Testing a bound from the variance for a quartic single well

(a) A particle on the line has H = −d²/dx² + V with V = x⁴/20 + x³/10 (ħ²/2m = 1). E₀ is its lowest energy. The state ψ = φ = e^(−(x + 1/2)²/4) has mean energy η and variance σ². Let C = η − σ. Prove or refute the claim E₀ ≥ C.
(b) A particle on the line has H = −d²/dx² + V with V = x⁴/5 + x³/10 (ħ²/2m = 1). The state ψ = φ = e^(−x²/2) has mean energy η and variance σ². The rest is as in (a).
(c) A particle on the line has H = −d²/dx² + V with V = 2x⁴ + x³/10 (ħ²/2m = 1). The state ψ = φ = e^(−x²) has mean energy η and variance σ². The rest is as in (a).

Bounds are rounded outwards (lower ones down, upper ones up), and in the proof C is rounded towards E₀. Gaps and percentages come from the rounded numbers as printed.

(a) For ψ = φ = e^(−(x + 1/2)²/4), Hψ = (x⁴/20 + x³/10 − x²/4 − x/4 + 7/16)φ. Averaging over the normalized φ², x is Gaussian with mean −1/2 and variance 1, so ⟨x⟩ = −1/2, ⟨x²⟩ = 5/4, ⟨x³⟩ = −13/8, ⟨x⁴⟩ = 73/16, ⟨x⁵⟩ = −281/32, ⟨x⁶⟩ = 1741/64, ⟨x⁷⟩ = −8485/128 and ⟨x⁸⟩ = 57233/256. Then
  (ψ, Hψ) = ⟨x⁴/20 + x³/10 − x²/4 − x/4 + 7/16⟩ = 73/320 − 13/80 − 5/16 + 1/8 + 7/16 = 101/320
  ‖Hψ‖² = ⟨x⁸/400 + x⁷/100 − 3x⁶/200 − 3x⁵/40 + 9x⁴/160 + 17x³/80 − 5x²/32 − 7x/32 + 49/256⟩ = 57233/102400 − 1697/2560 − 5223/12800 + 843/1280 + 657/2560 − 221/640 − 25/128 + 7/64 + 49/256 = 16729/102400
so η = 101/320 and σ² = 16729/102400 − (101/320)² = 51/800. So C = 101/320 − √(51/800) < 0.064. Some point of the spectrum lies within σ of η, but it need not be the lowest.

For real W(x), integrating ‖ψ′ + Wψ‖² by parts gives H = A†A + U, with A = d/dx + W and U = V + W′ − W². As A†A ≥ 0, E₀ ≥ inf U, and a number lies under U if the difference can be written with no negative term. With W = bx + a, U = x⁴/20 + x³/10 − b²x² − 2abx + b − a², and inf U is largest near a = 0.235 and b = 0.308. For W = x/4 + 1/4,
  W′ = 1/4 and W² = x²/16 + x/8 + 1/16
  U = x⁴/20 + x³/10 − x²/16 − x/8 + 3/16
  U − 1/10 = x⁴/20 + x³/10 − x²/16 − x/8 + 7/80 = (1/20)(x² + x − 5/4)² + x²/80 + 3/320 ≥ 0
so E₀ ≥ 1/10 = 0.1. That exceeds C, so the claim is true here. From above, E₀ ≤ η.

So 0.100 ≤ E₀ ≤ 0.316, a gap of 56% of the zero-point energy (0.385). Numerically (uncertified) E₀ ≈ 0.3003. On the same scale the lower bound misses it by 52%, and the upper by 4.1%. C ≈ 0.0631 lies below the numerical E₀ by 62% of that scale. The next level is near 1.20, against η ≈ 0.316.

(b) For ψ = φ = e^(−x²/2), (H − 1)ψ = (x⁴/5 + x³/10 − x²)φ. Averaging over the normalized φ², x is Gaussian with mean 0 and variance 1/2, so ⟨x²⟩ = 1/2, ⟨x³⟩ = 0, ⟨x⁴⟩ = 3/4, ⟨x⁵⟩ = 0, ⟨x⁶⟩ = 15/8, ⟨x⁷⟩ = 0 and ⟨x⁸⟩ = 105/16. Then
  (ψ, (H − 1)ψ) = ⟨x⁴/5 + x³/10 − x²⟩ = 3/20 − 1/2 = −7/20
  ‖(H − 1)ψ‖² = ⟨x⁸/25 + x⁷/25 − 39x⁶/100 − x⁵/5 + x⁴⟩ = 21/80 − 117/160 + 3/4 = 9/32
so η = 1 − 7/20 = 13/20 and σ² = 9/32 − (7/20)² = 127/800. So C = 13/20 − √(127/800) = 13/20 − √254/40 < 0.252.

With W = ax, U = x⁴/5 + x³/10 − a²x² + a, and inf U is largest near a = 0.500. For W = x/2,
  W′ = 1/2 and W² = x²/4
  U = x⁴/5 + x³/10 − x²/4 + 1/2
  U − 7/20 = x⁴/5 + x³/10 − x²/4 + 3/20 = (x + 1)²[(1/5)(x − 3/4)² + 3/80] ≥ 0
so E₀ ≥ 7/20 = 0.35. That exceeds C, so the claim is true here.

Upper bound. The mean energy of any trial state is at least E₀. Take ψ = φ = e^(−2(x + 1/8)²/5), so that ψ′/φ = −4x/5 − 1/10. Averaging over the normalized φ², x is Gaussian with mean −1/8 and variance 5/8, so ⟨x⟩ = −1/8, ⟨x²⟩ = 41/64, ⟨x³⟩ = −121/512 and ⟨x⁴⟩ = 5041/4096. Then
  kinetic = ⟨16x²/25 + 4x/25 + 1/100⟩ = 41/100 − 1/50 + 1/100 = 2/5
  potential = ⟨x⁴/5 + x³/10⟩ = 5041/20480 − 121/5120 = 4557/20480
and E₀ ≤ 2/5 + 4557/20480 = 12749/20480 < 0.623.

So 0.350 ≤ E₀ ≤ 0.623, a gap of 45% of the zero-point energy (0.610). Numerically (uncertified) E₀ ≈ 0.6083. On the same scale the lower bound misses it by 42%, and the upper by 2.4%. C ≈ 0.2516 lies below the numerical E₀ by 58% of that scale. The next level is near 2.19, against η ≈ 0.650.

(c) For ψ = φ = e^(−x²), (H − 1)ψ = (2x⁴ + x³/10 − 4x² + 1)φ. Averaging over the normalized φ², x is Gaussian with mean 0 and variance 1/4, so ⟨x²⟩ = 1/4, ⟨x³⟩ = 0, ⟨x⁴⟩ = 3/16, ⟨x⁵⟩ = 0, ⟨x⁶⟩ = 15/64, ⟨x⁷⟩ = 0 and ⟨x⁸⟩ = 105/256. Then
  (ψ, (H − 1)ψ) = ⟨2x⁴ + x³/10 − 4x² + 1⟩ = 3/8 − 1 + 1 = 3/8
  ‖(H − 1)ψ‖² = ⟨4x⁸ + 2x⁷/5 − 1599x⁶/100 − 4x⁵/5 + 20x⁴ + x³/5 − 8x² + 1⟩ = 105/64 − 4797/1280 + 15/4 − 2 + 1 = 823/1280
so η = 1 + 3/8 = 11/8 and σ² = 823/1280 − (3/8)² = 643/1280. So C = 11/8 − √(643/1280) = 11/8 − √3215/80 < 0.667.

With W = ax, U = 2x⁴ + x³/10 − a²x² + a, and inf U is largest near a = 1.23. For W = x,
  W′ = 1 and W² = x²
  U = 2x⁴ + x³/10 − x² + 1
  U − 17/20 = 2x⁴ + x³/10 − x² + 3/20 = (x − 1/2)²[2(x + 21/40)² + 9/800] + (3/80)(x + 1/2)² ≥ 0
so E₀ ≥ 17/20 = 0.85. That exceeds C, so the claim is true here. From above, E₀ ≤ η.

So 0.850 ≤ E₀ ≤ 1.375, a gap of 39% of the zero-point energy. Numerically (uncertified) E₀ ≈ 1.3354. On the same scale the lower bound misses it by 36%, and the upper by 3.0%. C ≈ 0.6662 lies below the numerical E₀ by 50% of that scale. The next level is near 4.79, against η ≈ 1.38.